Temple's bound by hand for the lowest Pᵉ level of (K⁻, μ⁻, ¹²C)

Particle 1 is a kaon of mass 4.672, 2 is a muon of mass 1, and 3 is a ¹²C nucleus of mass 105.8, idealized as nonrelativistic point charges in continuous space. With ħ, e and the muon's mass set to 1,
H = p₁²/9.344 + p₂²/2 + p₃²/211.6 − 6/r₁ − 6/r₂ + 1/r₁₂,
where r₁ and r₂ are measured from particle 3 and p₃ = −p₁ − p₂.
The Pᵉ sector has L = 1 and even parity. It has no s orbitals, so its continuum starts at E∞ = −20.13486856…, the 2p energy of (K⁻, ¹²C), whose reduced mass is about 4.474. Enclose its lowest level E₁ with a single exponential, relative to the binding energy B = E∞ − E₁.

Bounds are rounded outwards (lower ones down, upper ones up). Gaps and the final percentages come from the printed numbers.

Removing the recoil. Particle 3's kinetic energy and a share of particle 1's attraction form a hydrogenic problem, with no s wave in this sector, so p₃²/211.6 − 0.254/r₁ ≥ −105.8 × 0.254²/8. That leaves an atom with a fixed centre:
H ≥ H′ = p₁²/9.344 + p₂²/2 − 5.746/r₁ − 6/r₂ + 1/r₁₂ − 0.85322…

The next level. Removing the positive term 1/r₁₂ lowers the first levels to −24.6348… (2p2p), −22.1348… (2p3p) and −21.2598… (2p4p). On 2p2p and 2p3p, r₁₂ has the matrix D ≈ [0.8576, −0.2891; −0.2891, 2.094], and by Cauchy–Schwarz 1/r₁₂ is at least the operator that is D⁻¹ on them and 0 elsewhere (Bazley's projection). Adding D⁻¹ to their energies gives [−23.4118, 0.1688; 0.1688, −21.6339], with eigenvalues −23.428 and −21.618. 2p4p and the higher states stay put, so, rounding down, E₂ ≥ −21.62. With no level in between, (H − E₁)(H + 21.62) ≥ 0, which is Temple's E₁ ≥ ⟨H⟩ − σ²/(−21.62 − ⟨H⟩) for a state with ⟨H⟩ < −21.62 and variance σ².

An uncorrelated function. Take φ = A exp(−13.4r₁ − 2.6r₂), with wⱼ = xⱼ + iyⱼ, A = w₁z₂ − z₁w₂ and θᵢ the angle at particle i:
Hφ/φ ≈ −23.477139 − 0.01039050/r₁ − 0.7508507/r₂ + 1/r₁₂ − 0.3293006 cos θ₃.
Here ⟨1/r₁⟩ = 6.7, ⟨1/r₂⟩ = 1.3, ⟨1/r₁₂⟩ ≈ 1.257087 and ⟨cos θ₃⟩ = 0, so ⟨H⟩ ≈ −23.477139 − 0.069616 − 0.976106 + 1.257087 = −23.265774, which rounds up to −23.26577. Also ⟨1/r₁₂²⟩ ≈ 2.061172, ⟨1/r₁²⟩ = 4489/75, ⟨1/(r₁r₁₂)⟩ ≈ 8.512908, ⟨1/r₂²⟩ = 169/75, ⟨1/(r₂r₁₂)⟩ ≈ 2.100239, ⟨cos² θ₃⟩ = 0.2 and ⟨cos θ₃/r₁₂⟩ ≈ 0.06955598. The covariances of 1/r₁, 1/r₂, 1/r₁₂ and cos θ₃ are
[14.96, 0, 0.09043, 0; 0, 0.5633, 0.4660, 0; 0.09043, 0.4660, 0.4809, 0.06956; 0, 0, 0.06956, 0.2000].
Weighted by the coefficients in Hφ/φ, the diagonal gives 0.0016 + 0.3176 + 0.4809 + 0.0217 and the cross terms −0.7475, so σ² ≈ 0.0743. Subtracting 0.0743/1.64577 gives −23.3110 ≤ E₁ ≤ −23.26577.

A correlated function. Take φ = A exp(−13.4r₁ − 2.6r₂ + 0.05r₁₂):
Hφ/φ ≈ −23.478656 − 0.0103905/r₁ − 0.750851/r₂ + 0.878596/r₁₂ + 0.143408 cos θ₁ + 0.13 cos θ₂ − 0.329301 cos θ₃.
Here ⟨1/r₁⟩ ≈ 6.69530, ⟨1/r₂⟩ ≈ 1.27580, ⟨1/r₁₂⟩ ≈ 1.23354, ⟨cos θ₁⟩ ≈ 0.187841, ⟨cos θ₂⟩ ≈ 0.968105 and ⟨cos θ₃⟩ ≈ −0.00361233, so ⟨H⟩ ≈ −23.478656 − 0.069568 − 0.957936 + 1.083783 + 0.026938 + 0.125854 + 0.001190 = −23.268395, which rounds up to −23.26839. The covariances of 1/r₁, 1/r₂, 1/r₁₂, cos θ₁, cos θ₂ and cos θ₃ are
[14.95, −0.001682, 0.08745, −0.2425, 0.06727, 0.004664; −0.001682, 0.5435, 0.4507, 0.06727, −0.02852, 1.064e-4; 0.08745, 0.4507, 0.4634, −0.004904, −0.02528, 0.06727; −0.2425, 0.06727, −0.004904, 0.1941, −0.003772, −0.1866; 0.06727, −0.02852, −0.02528, −0.003772, 0.003851, −0.004256; 0.004664, 1.064e-4, 0.06727, −0.1866, −0.004256, 0.1999].
Weighted by the coefficients in Hφ/φ, the diagonal gives 0.0016 + 0.3064 + 0.3577 + 0.0040 + 0.00007 + 0.0217 and the cross terms −0.6327, so σ² ≈ 0.0588. Subtracting 0.0588/1.64839 gives −23.3041 ≤ E₁ ≤ −23.26839.

For scale, a separate calculation with 111 Hylleraas terms gives −23.2703421 ≤ E₁ ≤ −23.2703403, whose upper end gives B ≈ 3.14. These are several choices of exp(−αr₁ − βr₂ + γr₁₂), some tuned on a coarse grid:
choice | α, β, γ | E₁ ≤ | σ² | E₁ ≥ | gap/B
hydrogenic | 13.4232…, 2.9719…, 0 | −23.1687 | 0.5687 | −23.536 | 0.12
tuned for ⟨H⟩ at γ = 0 | 13.4, 2.6, 0 | −23.26577 | 0.0743 | −23.3110 | 0.014
tuned for Temple at γ = 0 | 13.4, 2.6, 0 | −23.26577 | 0.0743 | −23.3110 | 0.014
tuned for ⟨H⟩ | 13.4, 2.6, 0.05 | −23.26839 | 0.0588 | −23.3041 | 0.011
tuned for Temple | 13.4, 2.6, 0.05 | −23.26839 | 0.0588 | −23.3041 | 0.011
exact cusps | 13.4232…, 2.9719…, 0.4118… | −23.2463 | 0.460 | −23.530 | 0.090

One more term, ψ = (1 + t f) A exp(−13.4r₁ − 2.6r₂ + 0.05r₁₂), with t chosen for the lower bound:
f | t | E₁ ≤ | σ² | E₁ ≥ | gap/B
r₁₂² | −0.023 | −23.26587 | 0.0569 | −23.3005 | 0.011
r₁r₂ cos θ₃ | 0.065 | −23.2689 | 0.04783 | −23.2980 | 0.0093
(r₁ − r₂)² | 0.017 | −23.2690 | 0.0546 | −23.3022 | 0.011
r₂² | 0.053 | −23.2664 | 0.0589 | −23.3022 | 0.011
The table leaves out f = r₁₂, r₁r₂, r₁, r₂ and (r₁₂ − r₂), each of which removes under 3% of the lower bound's error. For f = r₁r₂ cos θ₃, in Lehmann's form, E₁ ≥ −21.62 + ‖(H + 21.62)ψ‖²/⟨ψ|H + 21.62|ψ⟩ ≈ −21.62 − (2.77604 − 0.290214t + 2.21845t²)/(1.64840 + 0.0149436t − 0.134094t²), which at t = 0.065 is at least −23.2980.

Measured from −23.2703403, that function's upper bound is 0.046% of B higher and its lower bound 0.88% lower, against 43% without repulsion. Bazley's small matrix itself gives E₁ ≥ −23.43, which is 5.1% lower.